Error bounds on the occupation of π₅ in NH₂CHCHCHCHCH₂

C₅H₈N is the planar all-trans zigzag NH₂–CH–CH–CH–CH–CH₂, numbered 1 to 6 in that order. Its chain bonds lie in the yz plane at ±30° to +y, with the even atoms towards +z, and all its angles are 120°. It has N1–C2 = 1.38, C2–C3 = 1.39, C3–C4 = 1.42, C4–C5 = 1.42, C5–C6 = 1.37, N–H = 1.01 and C–H = 1.09 Å. Ĥ is the Coulomb Hamiltonian of 7 π electrons (38 more are frozen) in 6 orbitals: π₁² π₂² π₃² π₄¹ of Hartree–Fock (ROHF) in cc-pVDZ, and the 2 virtual π combinations closest to the STO-3G space. Its rounded integrals define a finite-basis problem, not the continuum one. Energies are in mEh, with totals counted from E(ROHF) = −248.383 Eh. The spin-averaged Fock levels are π₁ −501 (55% on N1), π₂ −412 (32% on C5), π₃ −313 (33% on C3), π₄ −58 (52% on C4), π₅ 292 (30% on C2) and π₆ 407 (27% on C5). Percentages are uncertified weights of orbitals on atoms and, below, of vectors in excitations i → a of the ROHF determinant (only the largest are listed).

ψ is the lowest of 210 ²A″ states (in Cs), and A is the occupation of π₅, the number of electrons in that orbital. Operators are projected on these states. Atomic orbitals are the valence STO-3G functions, projected on the active orbitals and Löwdin-orthogonalized. Enclose ⟨A⟩ in ψ from the means E, a and standard deviations σ, Δ of Ĥ, A in trial states φ: configuration interaction truncated by excitation rank. A sharp floor under the second level may be used. Bounds are rounded outwards. Widths are taken from the printed bounds; other table entries, intermediate steps and diagnostics use unrounded values.

As an exception, ratios quoted in the text come from the printed numbers. Bounds on sin θ are rounded up, and the worst-case cos θ down.

The one-electron matrix of A has the rounded eigenvalues 0 (×5), 1. Filling the unrounded ones from either end with 4 up spins and 3 down spins gives A₋ = 0 ≤ A ≤ A₊ = 2. The determinant is an eigenstate of A, with Δ = 0, and its σ² = 195² is 16% π₂ π₃ → π₅ π₆, 12% π₂ → π₆ and 10% π₃² → π₅². The second ²A″ level (53% π₃ → π₄), rounded down, is β = 66. A verified Cholesky factorization of Ĥ − β plus a rank-one term proves that only ψ lies below it (this step needs the whole matrix, and is not timed below).

Write ψ = φ cos θ + χ sin θ, with χ ⊥ φ. Any admixture of levels above β adds to the spread of φ's energy, so (Temple, Eckart) tan θ ≤ σ/(β − E), which for CISD is 57.00/(66 + 56.1): at worst, sin θ = 0.4231 and cos θ = 0.9060. If B ⪰ 0 has mean b in φ, Cauchy–Schwarz gives ⟨B⟩ ≥ ⟨ψ|B|φ⟩²/b ≥ (b cos θ − Δ sin θ)²/b for a positive bracket (Weinhold). Here a = 0.077 and Δ = 0.3152. For B = A the bracket is 0.077×0.9060 − 0.3152×0.4231 = −0.064, which adds nothing to A₋. For B = 2 − A the bracket is 1.923×0.9060 − 0.3152×0.4231 = 1.609, so ⟨A⟩ ≤ 2 − 1.609²/1.923 ≈ 0.66.

The same steps for each trial state, with the milliseconds taken to find it, give:
φ | dimension | ms | E | σ | a | Δ | sin θ ≤ | lower | upper
ROHF | 1 | <0.1 | 0.0 | 195 | 0.000 | 0 | 0.948 | A₋ | 1.80
CIS | 18 | 0.3 | −21.2 | 174 | 0.033 | 0.178 | 0.895 | A₋ | 1.74
CISD | 87 | 0.6 | −56.1 | 57.0 | 0.077 | 0.315 | 0.424 | A₋ | 0.66
CISDT | 172 | 2 | −58.1 | 33.5 | 0.086 | 0.333 | 0.261 | A₋ | 0.38
CISDTQ | 207 | 2 | −58.7 | 1.50 | 0.088 | 0.339 | 0.0121 | 0.080 | 0.097

The width at CISDTQ is 19% of 0.0881, the distance from ROHF's 0 to the uncertified true 0.0881.

Diagonalization (uncertified) gives E₀ = −58.73 and ⟨A⟩ = 0.0881, and locates the slack. For some of the trial states, the table compares the bound on sin θ that an exact E₀ would allow with the true value, and then shows what the error χ is made of and how much it changes ⟨A⟩:
φ | E − E₀ | Eckart's √((E − E₀)/(β − E₀)) | true sin θ | χ | cosine of χ and (A − a)φ | linear term, sin 2θ ⟨χ, Aφ⟩ | ⟨A⟩ − a
CISD | 2.7 | 0.15 | 0.051 | 73% triples | 0.23 | 0.0073 | 0.011
CISDT | 0.67 | 0.074 | 0.021 | 94% quadruples | 0.12 | 0.0016 | 0.0024
CISDTQ | 0.0011 | 0.0030 | 0.00073 | 98% 5-fold excitations | 0.0087 | 4.3×10⁻⁶ | 5.3×10⁻⁶

At CISDT, the bound on sin θ is 12 times the truth: it allows for an error only 125 above E₀, while the root-mean-square excitation is 1610. For CISDT, (A − a)φ is 65% doubles and χ mainly quadruples, and taking the two as parallel overstates the linear term 8.3-fold.

With CISDTQ's sin θ ≤ 0.0121, other observables are bounded too:
observable | range | ROHF | a | Δ | lower | upper
dipole moment μ_y, Σqy over all charges q, about the centre of nuclear charge (in D) | [−63.8, 35.4] | −3.26 | −2.35 | 7.10 | −2.53 | −2.16
spin population of C2, n↑ − n↓ on that atom for the largest S_z | [−1, 1] | 0.197 | 0.305 | 0.576 | 0.291 | 0.320

Varying C5–C6, with new orbitals, CISDTQ gives:
C5–C6 | β − E | σ | sin θ ≤ | range | a | Δ | lower | upper
1.20 Å | 143 | 1.23 | 0.00862 | [0, 2] | 0.074 | 0.315 | 0.069 | 0.080
1.37 Å | 125 | 1.50 | 0.0121 | [0, 2] | 0.088 | 0.339 | 0.080 | 0.097
1.50 Å | 110 | 0.579 | 0.00526 | [0, 2] | 0.1234 | 0.395 | 0.1192 | 0.1276
1.60 Å | 110 | 0.423 | 0.00387 | [0, 2] | 0.1173 | 0.400 | 0.1142 | 0.1205